Moment hierarchy for the spin-2 Heisenberg model on a 1/3-depleted simple cubic lattice, J = (1, 1, 1)

Spins 2 sit on an infinite simple cubic lattice with 1/3 of its sites removed. Its 3D cell has four sites (A1, A2, B, C), and B(1,0,0) is B shifted by (1,0,0) cells. Each cell's eight bonds form three symmetry classes:
class 1, J₁ = 1: A1–B, A1–B(1,0,0), A2–B, A2–B(−1,0,0) (making one-dimensional strands)
class 2, J₂ = 1: A1–A2(0,0,−1), A1–A2(1,0,−1) (making chains)
class 3, J₃ = 1: A1–C, A2–C(0,1,1) (making three-site paths)
H = Σ J Sᵢ·Sⱼ counts each bond once, with ħ = 1. Bound the ground-state energy per site, e.

Bounds and proved ranges are rounded outwards (lower ends down, upper ends up), and a tiny safety margin can shift even round values. Gaps and percentages come from the printed numbers.

Let c₁, c₂, c₃ be the means of ⟨S·S⟩ over each class. Then e = c₁ + 0.5 c₂ + 0.5 c₃. Squares give a first bound. Their four-spin terms cancel by S×S = iS, and an unbonded pair is given its extreme S·S.
Let S be A1's spin, and L₁ the sum over B, B(1,0,0), L₂ the sum over A2(0,0,−1), A2(1,0,−1) and L₃ the spin of C. For U = −8.2 S − 1.7 L₁ − L₂ − 2L₃ + iS×(0.9 L₁ + 0.5 L₂ + L₃) and V = 16.4 + S·(0.9 L₁ + 0.5 L₂ + L₃),
  0 ≤ U†·U + V² = 672.4 + 68.29 S·L₁ + 39.75 S·L₂ + 77S·L₃ + 7.75 L₁² + 8.8 L₁·L₂ + 17.6 L₁·L₃ + 2.5 L₂² + 10L₂·L₃ + 10L₃².
On average S·L₁ = 2c₁, S·L₂ = 2c₂, S·L₃ = c₃, L₁² ≤ 20, L₁·L₂ ≤ 16, L₁·L₃ ≤ 8, L₂² ≤ 20, L₂·L₃ ≤ 8 and L₃² = 6, so 136.58 c₁ + 79.5 c₂ + 77c₃ ≥ −1299.
Let S be B's spin, and L₁ the sum over A1, A1(−1,0,0), A2, A2(1,0,0). For U = −9S − 2L₁ + iS×L₁ and V = 18 + S·L₁,
  0 ≤ U†·U + V² = 810 + 85S·L₁ + 10L₁².
On average S·L₁ = 4c₁ and L₁² ≤ 72, so 340c₁ ≥ −1530.
Multiplying by 0.006289 and 4147/10000000 and adding gives e ≥ −8.80391 + R, with the remainder R = 0.00006 c₁ + 0.00003 c₂ + 0.01575 c₃ (rounded away from zero). Since c₁ ≥ −6, c₂ ≥ −6 and c₃ ≥ −6, R ≥ −0.09504. So e ≥ −8.8990.

Any state bounds e from above. These repeat a unit along the given cell vectors, perhaps with commuting or disjoint gates on top, so that interval arithmetic can evaluate them on the infinite lattice.
optimized unit | repeated by | e ≤
eight unentangled spins | (1,1,1) (1,0,0) (0,1,−1) | −8 + 10⁻⁶
eight spins with 16 commuting gates exp(−iθSᶻSᶻ), one a bond, in local axes | (1,1,1) (1,0,0) (0,1,−1) | −8.4793
one 6-site and two 5-site clusters | (2,0,0) (1,1,1) (0,1,−1) | −8.2514
one 6-site, two 5-site and two 4-site clusters joined by eleven 2-site gates | (2,1,1) (1,−1,−1) (0,1,−1) | −8.3830

The matrix ⟨P†Q⟩ over any list of operators is positive semidefinite in every state. A ground state averaged over symmetries keeps its energy, so entries can be equated under translations and 4 point operations, and many vanish or coincide by spin symmetries and time reversal. Optimizing over the remaining entries, or moments, is a semidefinite program, whose dual certificate is verified in interval arithmetic. Lists are centred on A1, B and C, with 1 included, and reach is the sum of an operator's sites' distances from the centre, in bonds. For example, with A1, B, A2(0,0,−1) as sites 0 to 2, the matrix's real part, summed over components, includes
P \ Q | S₀ | S₁ | S₂ | iS₀×S₁ | iS₀×S₂
S₀ | 6 | c₁ | c₂ | −c₁ | −c₂
S₁ | c₁ | 6 | ⟨S₁·S₂⟩ | c₁ | 0
S₂ | c₂ | ⟨S₁·S₂⟩ | 6 | 0 | c₂
iS₀×S₁ | −c₁ | c₁ | 0 | 36 − c₁ − ⟨(S₀·S₁)²⟩ | 6⟨S₁·S₂⟩ − Re⟨(S₀·S₁)(S₀·S₂)⟩
iS₀×S₂ | −c₂ | 0 | c₂ | 6⟨S₁·S₂⟩ − Re⟨(S₀·S₁)(S₀·S₂)⟩ | 36 − c₂ − ⟨(S₀·S₂)²⟩

rung | operators added (how many at each centre) | moments | e ≥ | relative gap to −8.4793 | uncertified c₁, c₂, c₃ | seconds
1 | Sᵢ to reach 1 (6+5+3) | 12 | −12.0001 | 42% | −6.00, −6.00, −6.00 | <0.1
2 | Sᵢ to reach 3 (40+39+31) | 162 | −12.0001 | 42% | −6.00, −6.00, −6.00 | <0.1
3 | Sᵢ·Sⱼ on bonds to reach 3 (20+20+10) | 247 | −12.0001 | 42% | −6.00, −6.00, −6.00 | <0.1
4 | Sᵢ×Sⱼ on bonds to reach 3 (20+20+10) | 389 | −8.7373 | 3.0% | −4.34, −4.25, −4.55 | 0.2
5 | rank-2 SᵢSⱼ on bonds to reach 3 (20+20+10) | 389 | −8.7371 | 3.0% | −4.34, −4.25, −4.55 | 0.2
6 | products of spins two steps apart to reach 2 (63+54+27) | 1036 | −8.6496 | 2.0% | −4.31, −4.18, −4.50 | 0.7
7 | three-spin products to reach 2 (40+24+4) | 1313 | −8.6476 | 2.0% | −4.31, −4.18, −4.50 | 1
8 | Sᵢ to reach 4 (85+77+67); Sᵢ·Sⱼ on bonds to reach 5 (51+50+38); Sᵢ×Sⱼ on bonds to reach 5 (51+50+38); rank-2 SᵢSⱼ on bonds to reach 5 (51+50+38) | 3920 | −8.6119 | 1.6% | −4.29, −4.17, −4.47 | 10
Rank 2 is the symmetric traceless part of the tensor product, and pairs two steps apart get all three products. Three-spin products live on connected triples, as Sᵢ(Sⱼ·Sₖ) and Sᵢ·(Sⱼ×Sₖ). The levels of a two-arm star require 2c₂ ≥ −10, but rungs 1, 2 and 3 have −12.00, −12.00 and −12.00. Rung 4 has −8.50.

Starting from rung 7's −8.6476, each group of operators is either dropped or extended by one shell, and the extensions' gains were used to choose rung 8:
operators | e ≥ if dropped | next reach (how many) | moments | e ≥ if extended
Sᵢ | −8.8312 | 4 (85+77+67) | 2389 | −8.6164
Sᵢ·Sⱼ on bonds | −8.6678 | 5 (51+50+38) | 1824 | −8.6472
Sᵢ×Sⱼ on bonds | −8.7225 | 5 (51+50+38) | 2333 | −8.6214
rank-2 SᵢSⱼ on bonds | −8.6476 | 5 (51+50+38) | 2844 | −8.6476
products of spins two steps apart | −8.6851 | not run | – | –
three-spin products | −8.6496 | 3 (100+88+36) | 2653 | −8.6440
Dropping Sᵢ costs most, 0.1836 or 109% of that rung's gap. Of the extensions that were run, that of Sᵢ gains most, 0.0312 or 19% of that rung's gap. Adding Sᵢ×Sⱼ on bonds gained 3.2628 at first, but only 0.0749 of that is lost by dropping them now.

Rung 8 raises the −8.8990 worked out above to −8.6119, with a separate certificate that isn't printed. So −8.6119 ≤ e ≤ −8.4793, which is 0.4793 to 0.6119 below the unentangled state's −8. Quantum Monte Carlo on 1152 sites at temperature 1/20 gives an uncertified −8.5616 ± 0.0016, 38% of the way from the lower bound to the upper. Minimizing and maximizing a mean under rung 7 and e ≤ −8.4793 bounds it too.
symmetry-averaged mean | rung 8, uncertified | best trial state | proved range
c₁ | −4.293 | −4.221 | −4.445 to −3.993
c₂ | −4.169 | −4.137 | −4.533 to −3.555
c₃ | −4.469 | −4.380 | −4.845 to −3.890
S·S on A1–A1(1,0,0) (2 steps) | 3.770 | not run | ≥ 3.122
S·S on A1–A2(1,0,0) (2 steps) | 3.787 | not run | ≥ 2.898
S·S on A1–C(1,0,0) (3 steps) | −3.779 | not run | −4.487 to −2.736
S·S on A1–C(1,1,1) (3 steps) | −3.786 | not run | not run
S·S on A1–B(1,1,0) (4 steps) | 3.678 | not run | not run

At other values of the spin S, rung 7 and a state with commuting gates, its repeating unit and angles chosen afresh for each row, give these bounds, beside the rung's uncertified means, all divided by S²:
S | e/S² ≥ | e/S² ≤ | relative gap | c₁ | c₂ | c₃ | S·S on A1–A1(1,0,0)
1/2 | −2.7105 | −2.5218 | 7.5% | −1.34 | −1.13 | −1.61 | 0.78
1 | −2.3353 | −2.2466 | 3.9% | −1.16 | −1.08 | −1.27 | 0.90
3/2 | −2.2185 | −2.1613 | 2.6% | −1.10 | −1.06 | −1.17 | 0.93
5/2 | −2.1286 | −2.0952 | 1.6% | −1.06 | −1.04 | −1.10 | 0.96
3 | −2.1066 | −2.0790 | 1.3% | −1.05 | −1.03 | −1.08 | 0.97